Ising model on the trillium lattice, with J₁, J₂, J₃ and J₅

The infinite trillium lattice has sites (2,1,−1), (0,0,0), (−1,2,1), (1,−1,2), repeated with periods (4,0,0), (0,4,0) and (0,0,4), with metric R² = x² + y² + z². Each site has a spin σ = ±1, and H = Σ J σᵢσⱼ, counting each pair once, with couplings labelled by symmetry class.

class | R² | example | pairs per site
1 | 6 | (2,1,−1) to (0,0,0) | 3
2 | 14 | (0,0,0) to (3,2,1) | 6
3 | 16 | (0,0,0) to (4,0,0) | 3
5 | 30 | (0,0,0) to (−5,2,1) | 6

Bound the ground-state energy per site, E₀, for (J₁, J₂, J₃, J₅) = (5, 3, 5, 1), (5, 1, −2, 1), (8, −4, −5, 5), (8, −3, −3, 1) and (−3, −1, 1, 1).

With spatial averages C = ⟨σᵢσⱼ⟩, the energy per site is E = 3J₁C₁ + 6J₂C₂ + 3J₃C₃ + 6J₅C₅. An inequality that holds in every state of a small cluster can be averaged over all the cluster's symmetry images. That makes it a linear constraint on these moments in any configuration, periodic or not. Below, a, b, c, … are the values on a cluster's sites, in order, and brackets give the classes of their pairs. Each step adds a constraint that the last optimum violates, and minimizes E again. The steps were picked from a wider search, with the final certificate known.

For (5, 3, 5, 1), E = 15C₁ + 18C₂ + 15C₃ + 6C₅. Term by term, E ≥ −54 at the moments (C₁, C₂, C₃, C₅) = (−1, −1, −1, −1).
On the triangle a (0,0,0), b (4,0,0), c (2,1,3) [ac, bc in class 2; ab in 3], ⟨(a+b+c)²⟩ = 3 + 4C₂ + 2C₃ ≥ 1, as the sum is odd, so L₁ = 1 + 2C₂ + C₃ ≥ 0. It was −2 at the last optimum; now linear programming gives E ≥ −36 at (−1, 0, −1, −1).
On the triangle a (2,1,−1), b (0,0,0), c (4,0,0) [ab, ac in 1; bc in 3], (a+b+c)² ≥ 1 gives L₂ = 1 + 2C₁ + C₃ ≥ 0. It was −2; now E ≥ −24 at (−1, −1, 1, −1).
On (−2,1,−1), (0,0,0), (−1,2,1) [all pairs in class 1], (a+b+c)² ≥ 1 gives L₃ = 1 + 3C₁ ≥ 0. It was −2; now E ≥ −22 at (−1/3, −1/3, −1/3, −1).
On (2,5,−1), (0,0,0), (4,0,0) [bc in 3; ab, ac in 5], (a+b+c)² ≥ 1 gives L₄ = 1 + C₃ + 2C₅ ≥ 0. It was −4/3; now E ≥ −18 at (−1/3, −1/3, −1/3, −1/3).
On a (0,0,0), b (4,0,0), c (−1,−2,1), d (−1,2,1), e (1,−1,2) [ac, ad, ae, ce in 1; be, de in 2; ab, cd in 3; bc, bd in 5], ⟨(a+b+c+d+e)²⟩ = 5 + 8C₁ + 4C₂ + 4C₃ + 4C₅ ≥ 1, so L₅ = 1 + 2C₁ + C₂ + C₃ + C₅ ≥ 0. It was −2/3; now E ≥ −15 at (0, 0, −1, 0).
The certificate is E + 15 = 6L₁ + (3/2)L₂ + 6L₅ + (3/2)(1 + C₃), in which no term is negative. From above, a search of periodic cells suggests σ = −1 only where x − y + z ≡ 0, 6 mod 8 (8-site cell). Per cell 12 of 24, 24 of 48, 24 of 24 and 24 of 48 pairs are antiparallel, which matches the optimum, so E₀ = −15.
Relative to the ordering energy (a uniformly random configuration’s energy minus this one’s), 15, the gap went 260%, 140%, 60%, 47%, 20%, 0, and dropping one constraint reopens it to 80% (L₁), 6.7% (L₂) or 20% (L₅). For general couplings the multipliers are 3J₂ − 3J₅ on L₁, (3J₁ − 12J₅)/2 on L₂, 6J₅ on L₅ and (6J₃ + 6J₅ − 3J₁ − 6J₂)/2 on (1 + C₃). Varying J₅ alone, the proof holds for 1/2 ≤ J₅ ≤ 5/4.

For (5, 1, −2, 1), E = 15C₁ + 6C₂ − 6C₃ + 6C₅. With L₁ to L₅, E ≥ −19 at (−1/3, −1, 1, −1/3).
On (2,−3,−1), (0,0,0), (3,2,1) [ab, bc in 2; ac in 5], (a+b+c)² ≥ 1 gives L₆ = 1 + 2C₂ + C₅ ≥ 0. It was −4/3; now E ≥ −17 at (−1/3, 0, 1, −1).
On (0,0,0), (4,0,0), (3,2,1) [bc in 1; ac in 2; ab in 3], (b+c−a)² ≥ 1 gives L₇ = 1 + C₁ − C₂ − C₃ ≥ 0. It was −1/3; now E ≥ −15 at (−1/3, −1/3, 1, −1/3).
The certificate is E + 15 = 3L₃ + 6L₆ + 6L₇. Take σ = −1 only where z ≡ 1 mod 2 (4-site cell). Per cell 8 of 12, 16 of 24, 0 of 12 and 16 of 24 pairs are antiparallel, which matches the optimum, so E₀ = −15.
Relative to the ordering energy, 15, the gap went 27%, 13%, 0, and dropping one constraint reopens it to 40% (L₃), 27% (L₆) or 13% (L₇). For general couplings the multipliers are J₁ + 2J₂ − 4J₅ on L₃, 6J₅ on L₆, 12J₅ − 6J₂ on L₇ and 6J₂ − 3J₃ − 12J₅ on (1 − C₃). Varying J₃ alone, the proof holds for J₃ ≤ −2.

For (8, −4, −5, 5), E = 24C₁ − 24C₂ − 15C₃ + 30C₅. With L₁ to L₇, E ≥ −45 at (0, 0, 1, −1).
On (0,0,0), (4,0,0), (−1,−2,1) [ac in 1; ab in 3; bc in 5], (b+c−a)² ≥ 1 gives L₈ = 1 − C₁ − C₃ + C₅ ≥ 0. It was −1; now E ≥ −127/3 at (−1/3, 1/9, 5/9, −7/9).
On a (0,0,4), b (−2,1,−1), c (−1,6,1), d (4,4,0), e (5,−1,2) [ab, bc, cd, de, ea in class 5], one of a ≠ b, b ≠ c, c ≠ d, d ≠ e, e ≠ a must fail. Their failure rates obey 5(1 + C₅)/2 ≥ 1, or L₉ = 3 + 5C₅ ≥ 0. It was −8/9; now E ≥ −201/5 at (−1/3, 7/15, 1/5, −3/5).
On the sites of L₆, (a−b+c)² ≥ 1 gives L₁₀ = 1 − 2C₂ + C₅ ≥ 0. It was −8/15; now E ≥ −189/5 at (−1/3, 1/5, 7/15, −3/5).
On a (0,0,0), b (4,0,0), c (3,2,1), d (1,−1,2), e (1,3,2) [ad, bc, ce in 1; ac, ae, bd, cd in 2; ab, de in 3; be in a further class 4, with R² = 22], ⟨(b+c+e−a−d)²⟩ = 5 + 6C₁ − 8C₂ − 4C₃ + 2C₄ ≥ 1, so 2 + 3C₁ − 4C₂ − 2C₃ + C₄ ≥ 0. On a (1,−1,−2), b (−2,1,−1), c (0,0,0), d (0,4,0), e (3,2,1) [ac, bc in 1; ab, bd, ce, de in 2; cd in 3; ae in 4; ad, be in 5], ⟨(b+c+e−a−d)²⟩ = 5 − 4C₂ − 2C₃ + 4C₅ − 2C₄ ≥ 1, so 2 − 2C₂ − C₃ + 2C₅ − C₄ ≥ 0. Adding these two cancels C₄ and leaves L₁₁ = 4 + 3C₁ − 6C₂ − 3C₃ + 2C₅ ≥ 0. It was −4/5; now E ≥ −177/5 at (−1/3, −1/15, 11/15, −3/5).
The certificate is E + 177/5 = 5L₃ + 3L₈ + (19/5)L₉ + 4L₁₁. Take σ = −1 only where z ≡ 0, 1, 4, 7, 8 mod 10 (20-site cell). Per cell 40 of 60, 64 of 120, 8 of 60 and 96 of 120 pairs are antiparallel, which matches the optimum, so E₀ = −177/5.
Relative to the ordering energy, 177/5, the gap went 27%, 20%, 14%, 6.8%, 0, and dropping one constraint reopens it to 3.4% (L₃), 9.5% (L₉) or 6.8% (L₁₁). Dropping just L₈ costs nothing. As C₃ = 11/15 − (1/3)L₃ − L₈ + (1/5)L₉, any configuration within ε of E₀ has 11/15 − (1/3)ε ≤ C₃ ≤ 11/15 + (1/19)ε.

For (8, −3, −3, 1), E = 24C₁ − 18C₂ − 9C₃ + 6C₅. With L₁ to L₁₁, E ≥ −17 at (−1/3, 1, −1/3, 1).
The certificate is E + 17 = 5L₃ + 3L₁₁. Take σ = +1 only where z ≡ 0 mod 3 (12-site cell). Per cell 24 of 36, 32 of 72, 8 of 36 and 48 of 72 pairs are antiparallel, and the moments are (−1/3, 1/9, 5/9, −1/3), so E₀ = −17.
Relative to the ordering energy, 17, dropping one constraint reopens the gap to 24% (L₃) or 14% (L₁₁). The simpler choice of σ = −1 only where z ≡ 1 mod 2 (4-site cell) has moments (−1/3, −1/3, 1, −1/3), so the certificate's nonzero term is L₁₁ = 4/3, and it lies 3·(4/3) = 4 above the lower bound.

For (−3, −1, 1, 1), E = −9C₁ − 6C₂ + 3C₃ + 6C₅. With L₁ to L₁₁, E ≥ −15 at (1, 1/2, −1, 0).
On (−2,1,−1), (0,0,0), (3,2,1) [ab in 1; bc in 2; ac in 5], (a−b+c)² ≥ 1 gives L₁₂ = 1 − C₁ − C₂ + C₅ ≥ 0. It was −1/2; now E ≥ −12 at (1, 1, −1, 1).
On the sites of L₂, (b+c−a)² ≥ 1 gives L₁₃ = 1 − 2C₁ + C₃ ≥ 0. It was −2; now E ≥ −8 at (1/3, 1/3, −1/3, −1/3).
On a (−1,2,−3), b (3,2,−3), c (1,−1,−2), d (1,3,−2), e (−2,1,−1), f (2,1,−1), g (0,0,0), k (4,0,0), l (−1,−2,1), m (3,−2,1), o (−1,2,1), p (3,2,1), r (1,−1,2), s (1,3,2), add these lines, whose means follow the arrows:
  −(cf + cg + eo + fp + go + kp + os + ps) − 2(ae + fg + km) − 3(bf + gl) − 5(bd + lr) − 6(eg + fk) → −42C₁
  3(dg + fr) + ag + fm − (af + fs + gm + gs) − 4(fo + gp) − 5(de + dp + kr + or) → −24C₂
  5(bp + lo) + ao + cd + cr + ds + mp + op + rs → 17C₃
  6(be + kl) + 5(ep + ko) + bs + ls → 24C₅
  2(dk + er) + es + ks − 3(bg + fl) → 0, in class 4
  br + dl − (ar + dm) → 0, in a further class 7, with R² = 38
Over 2¹⁴ states the least sum is −33, so L₁₄ = 33 − 42C₁ − 24C₂ + 17C₃ + 24C₅ ≥ 0. It was −8/3; now E ≥ −324/43 at (13/43, 13/43, −9/43, −17/43).
On the sites of L₁₄, add:
  −(cf + cg + eo + fp + go + kp + os + ps) − 2(ae + fg + km) − 3(bf + gl) − 4(eg + fk) − 5(bd + lr) → −38C₁
  ag + dg + fm + fr − (af + fs + gm + gs) − 2(bc + ce + ck + cl + fo + gp) − 5(de + dp + kr + or) → −32C₂
  5(bp + lo) + 3(cd + cr) + ao + ds + mp + op + rs → 21C₃
  6(be + kl) + 5(ep + ko) + bs + ls → 24C₅
  2(dk + er) + es + ks − (bg + fl) − 2(co + cp) → 0, in class 4
  br + dl − (ar + dm) → 0, in class 7
Over 2¹⁴ states the least sum is −33, so L₁₅ = 33 − 38C₁ − 32C₂ + 21C₃ + 24C₅ ≥ 0. It was −88/43; now E ≥ −218/29 at (35/87, 13/87, −3/29, −13/29).
On a cluster of 19 sites, optimized weights (not listed), checked on all 2¹⁹ states, give L₁₆ = 7 − 6C₁ − 5C₂ + 2C₃ + 10C₅ ≥ 0. It was −74/87; now E ≥ −2874/383 at (183/383, 87/383, −9/383, −113/383).
The certificate is E + 2874/383 = (654/383)L₁₂ + (249/1532)L₁₄ + (15/1532)L₁₅ + (6/383)L₁₆. Take σ = +1 only where x + y − z ≡ 0, 2, 4 mod 16 (16-site cell). Per cell 12 of 48, 36 of 96, 24 of 48 and 60 of 96 pairs are antiparallel, and the moments are (1/2, 1/4, 0, −1/4), so −2874/383 ≤ E₀ ≤ −15/2. The gap, (6/383)·(1/4) = 3/766, comes from L₁₆ = 1/4. The search did not close it.
Relative to the ordering energy, 15/2, the gap went 100%, 60%, 6.7%, 0.47%, 0.23%, 0.052%, and dropping one constraint widens it to 3.4% (L₁₂), 0.39% (L₁₄), 0.32% (L₁₅) or 0.23% (L₁₆). The simpler choice of σ = +1 everywhere has moments (1, 1, 1, 1), so the certificate's nonzero terms are L₁₄ = 8, L₁₅ = 8 and L₁₆ = 8, and it lies (249/1532)·8 + (15/1532)·8 + (6/383)·8 = 576/383 above the lower bound.

The searches whose results were kept took 2 s.